The ground-state spin of Fe₁₅ as a polyhedron of 20 triangles and 3 quadrilaterals

All 15 sites are Fe³⁺ (s = 5/2). H = Σ J Sᵢ·Sⱼ over 36 bonds (model values, cm⁻¹):
J = 30 on the path 1–2–…–15, 1–3, 1–5, 1–9, 2–4, 2–5, 3–9, 4–6, 4–9, 4–10, 5–8, 5–9, 6–11, 7–11, 7–12, 7–13, 7–15, 8–15, 10–15, 11–14, 11–15, 12–14, 13–15
Without diagonalizing, which total spin from 1/2 to 75/2 has the least energy E(S)? M is the total Sᶻ.

Bounds are rounded outwards (lower ones down, upper ones up). Differences and the percentage come from the printed bounds.

Lieb–Mattis fails on the loop 1–2–3–1, with its 3 antiferromagnetic bonds. A best collinear state turns 3, 4, 5, 7, 11, 13 down and frustrates 12 bonds, for an energy −6750 + 2×2250 = −2250 and |M| = 15/2. Others tie with it at |M| = 5/2 and 25/2.

S(A) sums the spins on the sites A, and a ⊗ b → c gives the sizes of two spins and of their sum. In a coupled state Sᵢ acts as gᵢS(A) (projection theorem), with g = 1 at first. Joining A to B adds the energy K times the product S(A)·S(B), where K = Σ J gᵢgⱼ over the bonds between them:
  Align S(1,4,8,11,13) to 25/2: g = 1/5.
  Align S(2,6,9,12,15) to 25/2: g = 1/5.
  Align S(3,5,7,10,14) to 25/2: g = 1/5.
  S(2,6,9,12,15) with S(3,5,7,10,14), 25/2 ⊗ 25/2 → 12: product (156 − 168.75 − 168.75)/2 = −90.75, K = 12×30×(1/5)×(1/5) = 14.4, energy −1306.8; g scales by 1/2 and 1/2.
  S(1,4,8,11,13) with S(2,3,5,6,7,9,10,12,14,15), 25/2 ⊗ 12 → 1/2: product (0.75 − 168.75 − 156)/2 = −162, K = 24×30×(1/10)×(1/5) = 14.4, energy −2332.8.
So min E ≤ −1306.8 − 2332.8 = −3639.6, with S = 1/2. A matrix-product state certifies E(1/2) ≤ −3825.9. Any sector with a lower bound above that is out.

Split H − 180M into solvable pieces, whose minima add up to a lower bound. M′ is a piece's own M:
  15 S(1,2,5)² − 90M′ is least at spin 5/2: 15×8.75 − 90×(5/2) = −93.75; likewise S(1,3,9)², S(2,3,4)², S(7,12,13)², S(11,12,14)² and S(13,14,15)²
  15 S(4,5,6)² − 45M′ is least at spin 1/2: 15×0.75 − 45×(1/2) = −11.25; likewise S(4,9,10)², S(5,8,9)², S(6,7,11)², S(7,8,15)² and S(10,11,15)²
The pieces' fields total 2×90 = 180 on 1, 2, 3, 12, 13, 14; 90 + 2×45 = 180 on 4, 5, 7, 9, 11, 15; 2×45 = 90 on 6, 8, 10. The field missing on single spins costs at most 3×90×(5/2) = 675. Subtract the squares' s(s+1) terms, 4725. The sum is −6×93.75 − 6×11.25 − 675 − 4725 = −6030, so at M = S, E(S) ≥ −6030 + 180S. That reaches −3825.9 at S ≈ 12.25, and excludes S ≥ 25/2.

A moment bound minimizes ⟨H⟩ requiring only ⟨O†O⟩ ≥ 0 for spin polynomials O of a given degree, and that S² acts as S(S+1) in the moments used. Optimality adds two facts about a sector's lowest state: ⟨[H, Sᵢ·Sⱼ×Sₖ]⟩ = 0, and ⟨[O, [H, O]]⟩ ≥ 0 for O = Σ c Sᵢ·Sⱼ. Certified bounds on E(S) (costs are for S = 1/2), with a dash where one wasn't run:
S | multiplets | degree 1 (15 moments, <0.1 s) ≥ | degree 2 (547, 0.9 s) ≥ | + optimality (547, 1 s) ≥ | trial ≤
1/2 | 6.1×10⁸ | −4724.9 | −3888.0 | −3876.8 | −3825.9
3/2 | 1.2×10⁹ | −4721.9 | −3891.5 | −3878.8 | −3815.3
5/2 | 1.7×10⁹ | −4712.0 | −3882.8 | −3869.3 | −3798.8
7/2 | 2.1×10⁹ | −4692.0 | −3860.9 | −3846.9 | −3772.5
9/2 | 2.3×10⁹ | −4660.1 | −3824.9 | – | –
11/2 | 2.5×10⁹ | −4615.2 | −3774.1 | – | –
13/2 | 2.5×10⁹ | −4556.3 | −3708.0 | – | –
15/2 | 2.5×10⁹ | −4482.8 | −3626.1 | – | –
17/2 | 2.3×10⁹ | −4394.3 | −3528.2 | – | –
19/2 | 2.1×10⁹ | −4290.5 | −3414.0 | – | –
21/2 | 1.8×10⁹ | −4171.1 | −3283.3 | – | –
23/2 | 1.5×10⁹ | −4035.8 | −3135.9 | – | –
The spins not listed are already excluded.

Degree 1 removes none; degree 2 removes S = 9/2 to 23/2; optimality removes none. E(1/2) is enclosed to 50.9 cm⁻¹ (1.3% of 3825.9). The bounds don't decide among S = 1/2 to 7/2. The trial energy for S = 3/2 is 10.6 cm⁻¹ above that for 1/2, and E(3/2) is enclosed to 63.5.

Uncertified, symmetrized ⟨Sᵢ·Sⱼ⟩ at S = 1/2 in the last relaxation (trial state in brackets), for one bond of each symmetry class: −3.76 (−3.73) on 1–2, −3.57 (−3.53) on 1–5, −2.74 (−3.08) on 4–5, −3.95 (−3.69) on 4–6.